The ground-state spin of Fe₁₅ as a ring of 15 with third-neighbour bonds

All 15 sites are Fe³⁺ (s = 5/2). H = Σ J Sᵢ·Sⱼ over 30 bonds (model values, cm⁻¹):
J = 60 on 1–2, 1–15, 2–3, 3–4, 4–5, 5–6, 6–7, 7–8, 8–9, 9–10, 10–11, 11–12, 12–13, 13–14, 14–15
J = 30 on 1–4, 1–13, 2–5, 2–14, 3–6, 3–15, 4–7, 5–8, 6–9, 7–10, 8–11, 9–12, 10–13, 11–14, 12–15
Without diagonalizing, which total spin from 1/2 to 75/2 has the least energy E(S)? M is the total Sᶻ.

Bounds are rounded outwards (lower ones down, upper ones up). Differences and the percentage come from the printed bounds.

Lieb–Mattis fails on the loop 1–4–7–10–13–1, with its 5 antiferromagnetic bonds. A best collinear state turns 2, 4, 6, 8, 10, 12, 14 down and frustrates 1–13, 1–15, 2–14, 3–15, for an energy −8437.5 + 2×937.5 = −6562.5 and |M| = 5/2.

S(A) sums the spins on the sites A, and a ⊗ b → c gives the sizes of two spins and of their sum. In a coupled state Sᵢ acts as gᵢS(A) (projection theorem), with g = 1 at first. Joining A to B adds the energy K times the product S(A)·S(B), where K = Σ J gᵢgⱼ over the bonds between them:
  Align S(1,3,5) to 15/2: g = 1/3.
  Align S(2,4) to 5: g = 1/2.
  Align S(6,8,10,12) to 10: g = 1/4.
  Align S(7,9,11) to 15/2: g = 1/3.
  Align S(13,15) to 5: g = 1/2.
  S(13,15) with S₁₄, 5 ⊗ 5/2 → 5/2: product (8.75 − 30 − 8.75)/2 = −15, K = 2×60×(1/2) = 60, energy −900; g scales by (30 − 15)/8.75 = 12/7 and −5/7.
  S(1,3,5) with S(2,4), 15/2 ⊗ 5 → 5/2: product (8.75 − 63.75 − 30)/2 = −42.5, K = 4×60×(1/3)×(1/2) + 2×30×(1/3)×(1/2) = 50, energy −2125; g scales by (63.75 − 42.5)/8.75 = 17/7 and −10/7.
  S(1…5) with S(13,14,15), 5/2 ⊗ 5/2 → 3: product (12 − 8.75 − 8.75)/2 = −2.75, K = 2×30×(17/21)×(6/7) + 60×(17/21)×(6/7) + 30×(−5/7)×(−5/7) = 690/7, energy −3795/14; g scales by 1/2 and 1/2.
  S(1…5,13,14,15) with S(7,9,11), 3 ⊗ 15/2 → 21/2: product (120.75 − 12 − 63.75)/2 = 22.5, K = 2×30×(−5/14)×(1/3) = −50/7, energy −1125/7; g scales by (12 + 22.5)/120.75 = 2/7 and 5/7.
  S(1…5,7,9,11,13,14,15) with S(6,8,10,12), 21/2 ⊗ 10 → 1/2: product (0.75 − 120.75 − 110)/2 = −115, K = 2×30×(17/147)×(1/4) + 60×(17/147)×(1/4) + 6×60×(5/21)×(1/4) + 4×30×(5/21)×(1/4) + 2×30×(6/49)×(1/4) + 60×(6/49)×(1/4) = 250/7, energy −28750/7.
So min E ≤ −900 − 2125 − 3795/14 − 1125/7 − 28750/7 < −7563.9, with S = 1/2. A matrix-product state certifies E(1/2) ≤ −8596.6. Any sector with a lower bound above that is out.

Split H − 270M into solvable pieces and their symmetry images, whose minima add up to a lower bound. M′ is a piece's own M:
  15 S(1,3)·S(2,4) − 45M′ is least at 5 ⊗ 5 → 2: 15×(−27) − 45×2 = −495 [15 images]
  7.5 S(1,3)·S(4,15) − 22.5M′ is least at 5 ⊗ 5 → 2: 7.5×(−27) − 22.5×2 = −247.5 [15 images]
Bonds in several pieces get their full J: 3×15 + 2×7.5 = 60 on 1–2; 15 + 2×7.5 = 30 on 1–4 (and bonds equivalent by symmetry). The pieces' fields total 4×45 + 4×22.5 = 270 on every site. The sum is −15×495 − 15×247.5 = −11137.5, so at M = S, E(S) ≥ −11137.5 + 270S. That reaches −8596.6 at S ≈ 9.41, and excludes S ≥ 19/2.

A moment bound minimizes ⟨H⟩ requiring only ⟨O†O⟩ ≥ 0 for spin polynomials O of a given degree (at degree 3, scalars and vectors on connected sites), and that S² acts as S(S+1) in the moments used. Optimality adds two facts about a sector's lowest state: ⟨[H, Sᵢ·Sⱼ×Sₖ]⟩ = 0, and ⟨[O, [H, O]]⟩ ≥ 0 for O = Σ c Sᵢ·Sⱼ. Certified bounds on E(S) (costs are for S = 1/2), with a dash where one wasn't run:
S | multiplets | degree 1 (7 moments, <0.1 s) ≥ | degree 2 (231, 0.3 s) ≥ | + optimality (231, 0.7 s) ≥ | + degree 3 (1887, 11 s) ≥ | trial ≤
1/2 | 6.1×10⁸ | −10879.8 | −8664.8 | −8646.5 | −8606.4 | −8596.6
3/2 | 1.2×10⁹ | −10845.2 | −8632.4 | −8612.6 | −8574.4 | −8548.9
5/2 | 1.7×10⁹ | −10787.6 | −8576.7 | – | – | –
7/2 | 2.1×10⁹ | −10706.9 | −8497.0 | – | – | –
9/2 | 2.3×10⁹ | −10603.1 | −8392.9 | – | – | –
11/2 | 2.5×10⁹ | −10476.2 | −8263.9 | – | – | –
13/2 | 2.5×10⁹ | −10326.3 | −8110.5 | – | – | –
15/2 | 2.5×10⁹ | −10153.4 | −7932.8 | – | – | –
17/2 | 2.3×10⁹ | −9957.4 | −7731.0 | – | – | –
The spins not listed are already excluded.

Degree 1 removes none; degree 2 removes S = 5/2 to 17/2; optimality removes none; degree 3 removes S = 3/2. E(1/2) is enclosed to 9.8 cm⁻¹ (0.11% of 8596.6). So the ground state has S = 1/2, and not the collinear 5/2. The lowest level of another spin lies between −8576.7 + 8596.6 = 19.9 and −8548.9 + 8606.4 = 57.5 cm⁻¹ higher.

Uncertified, symmetrized ⟨Sᵢ·Sⱼ⟩ at S = 1/2 in the last relaxation (trial state in brackets), for one bond of each symmetry class: −6.94 (−6.93) on 1–2, −5.24 (−5.24) on 1–4.